Ground-state phase diagram of the hard-core lattice gas on the stuffed honeycomb lattice

The infinite stuffed honeycomb lattice consists of the integer points (x, y), of type A where x − y is divisible by 3 and B elsewhere, with metric R² = x² + xy + y². Each site has an occupation n = 0 or 1, and H = Σ V nᵢnⱼ − Σ μ nᵢ, counting each pair once, with couplings labelled by symmetry class. No two particles may form a pair of class 1, 1′, 2 or 2′.

class | R² | example | pairs per site
1 | 1 | (0,0) to (1,0), A–B | 2
1′ | 1 | (1,0) to (0,1), B–B | 1
2 | 3 | (2,0) to (0,1), B–B | 2
2′ | 3 | (0,0) to (1,1), A–A | 1
3′ | 4 | (−1,0) to (1,0), B–B | 1

Bound the ground-state energy per site, E₀, for all real V₃′, μ_A and μ_B.

With spatial averages θ = ⟨n⟩ and P = ⟨nᵢnⱼ⟩, the energy per site is E = −(1/3)μ_A θ_A − (2/3)μ_B θ_B + V₃′P₃′. An inequality that holds in every state of a small cluster can be averaged over all the cluster's symmetry images. That makes it a linear constraint on these moments in any configuration, periodic or not. Below, a, b, c, … are the values on a cluster's sites, in order, and brackets give the classes of their pairs.

On the pair a (−1,0), b (1,0) [types BB; in class 3′], L₁ = ⟨a(1−b)⟩ = θ_B − P₃′ ≥ 0.
On the centred triangle a (1,−1), b (1,0), c (2,0), d (0,1) [types BBBB; all pairs excluded], only one particle fits, so L₂ = 1 − 4θ_B ≥ 0.
On the centred hexagon a (1,0), b (2,0), c (0,1), d (1,1), e (2,1), f (0,2), g (1,2) [types BBBABBB; ab, ac, ad, ae, af, bc, bd, be, bg, cd, cf, cg, de, df, dg, ef, eg, fg excluded; ag, bf, ce in class 3′], the integer N = a+b+c+d+e+f+g has ⟨N⟩ = θ_A + 6θ_B and ⟨N²⟩ = θ_A + 6θ_B + 6P₃′, so (N−1)(N−2) ≥ 0 gives L₃ = 1 − θ_A − 6θ_B + 3P₃′ ≥ 0.
On a (2,−1), b (0,0), c (1,0), d (2,0), e (0,1), f (1,1), g (2,1), k (0,2), l (1,2) [types AABBBABBB], add these lines, whose means follow the arrows:
  −(a + b + f) → −3θ_A
  g + k − (c + d + e + l) → −2θ_B
  cl → P₃′
  ae + bd − (ag + bk) → 0, in a further class 3, with R² = 4
  al + bl − (ak + bg) → 0, in a further class 4, with R² = 7
Over 23 allowed states the least sum is −1, so L₄ = 1 − 3θ_A − 2θ_B + P₃′ ≥ 0.

These, with the obvious θ_A ≥ 0 and P₃′ ≥ 0, enclose a polytope with 7 vertices. As E is linear, its least value at a vertex bounds E₀ from below.

vertex | k with Lₖ = 0 | θ_A | θ_B | P₃′ | E
I | 1 | 0 | 0 | 0 | 0
II | 1, 4 | 1/3 | 0 | 0 | −μ_A/9
III | 3 | 0 | 1/6 | 0 | −μ_B/9
IV | 1, 2, 3, 4 | 1/4 | 1/4 | 1/4 | (3V₃′ − μ_A − 2μ_B)/12
V | 3, 4 | 1/4 | 1/8 | 0 | (−μ_A − μ_B)/12
VI | 1, 2 | 0 | 1/4 | 1/4 | (3V₃′ − 2μ_B)/12
VII | 2, 3 | 0 | 1/4 | 1/6 | (V₃′ − μ_B)/6

Periodic structures realize these:
I: the empty lattice.
II: particles only at (0,0), with periods (3,0), (0,3) (9-site √3×√3 cell).
III: particles only at (1,0), with periods (3,0), (0,3) (9-site √3×√3 cell).
IV: particles only at (0,0), (2,0), (0,2), with periods (2,2), (−2,4) (12-site 2×2 cell).
V: particles only at (0,0), (0,2), with periods (2,2), (−2,4) (12-site 2×2 cell).
VI: particles only at (0,1), (2,1), with periods (2,2), (−2,4) (12-site 2×2 cell).
VII: particles only where 4x − y ≡ 1, 11 mod 12 (12-site cell).

As all 7 are realized, the bound is always exact. A realized vertex is a ground state wherever no adjacent vertex (in brackets) is lower:
I: μ_A ≤ 0 (II), μ_B ≤ 0 (III), 3V₃′ ≥ 2μ_B (VI).
II: μ_A ≥ 0 (I), 9V₃′ + μ_A ≥ 6μ_B (IV), μ_A ≥ 3μ_B (V).
III: μ_B ≥ 0 (I), μ_B ≥ 3μ_A (V), 3V₃′ ≥ μ_B (VII).
IV: 6μ_B ≥ 9V₃′ + μ_A (II), μ_B ≥ 3V₃′ (V), μ_A ≥ 0 (VI), μ_A ≥ V₃′ (VII).
V: 3μ_B ≥ μ_A (II), 3μ_A ≥ μ_B (III), 3V₃′ ≥ μ_B (IV).
VI: 2μ_B ≥ 3V₃′ (I), μ_A ≤ 0 (IV), V₃′ ≤ 0 (VII).
VII: μ_B ≥ 3V₃′ (III), V₃′ ≥ μ_A (IV), V₃′ ≥ 0 (VI).

The last table starts from the box in which each moment has its own range, and admits the Lₖ by cluster size. It counts the region's vertices and those that a structure realizes. The searches whose results were kept took 0.2 s, with candidate clusters and inequalities already listed.

inequalities | vertices | realized | relative volume
none | 8 | 1 | 182
up to 2 sites | 6 | 1 | 90.9
up to 4 sites | 6 | 2 | 5.68
up to 7 sites | 6 | 5 | 1.63
up to 9 sites | 7 | 7 | 1.00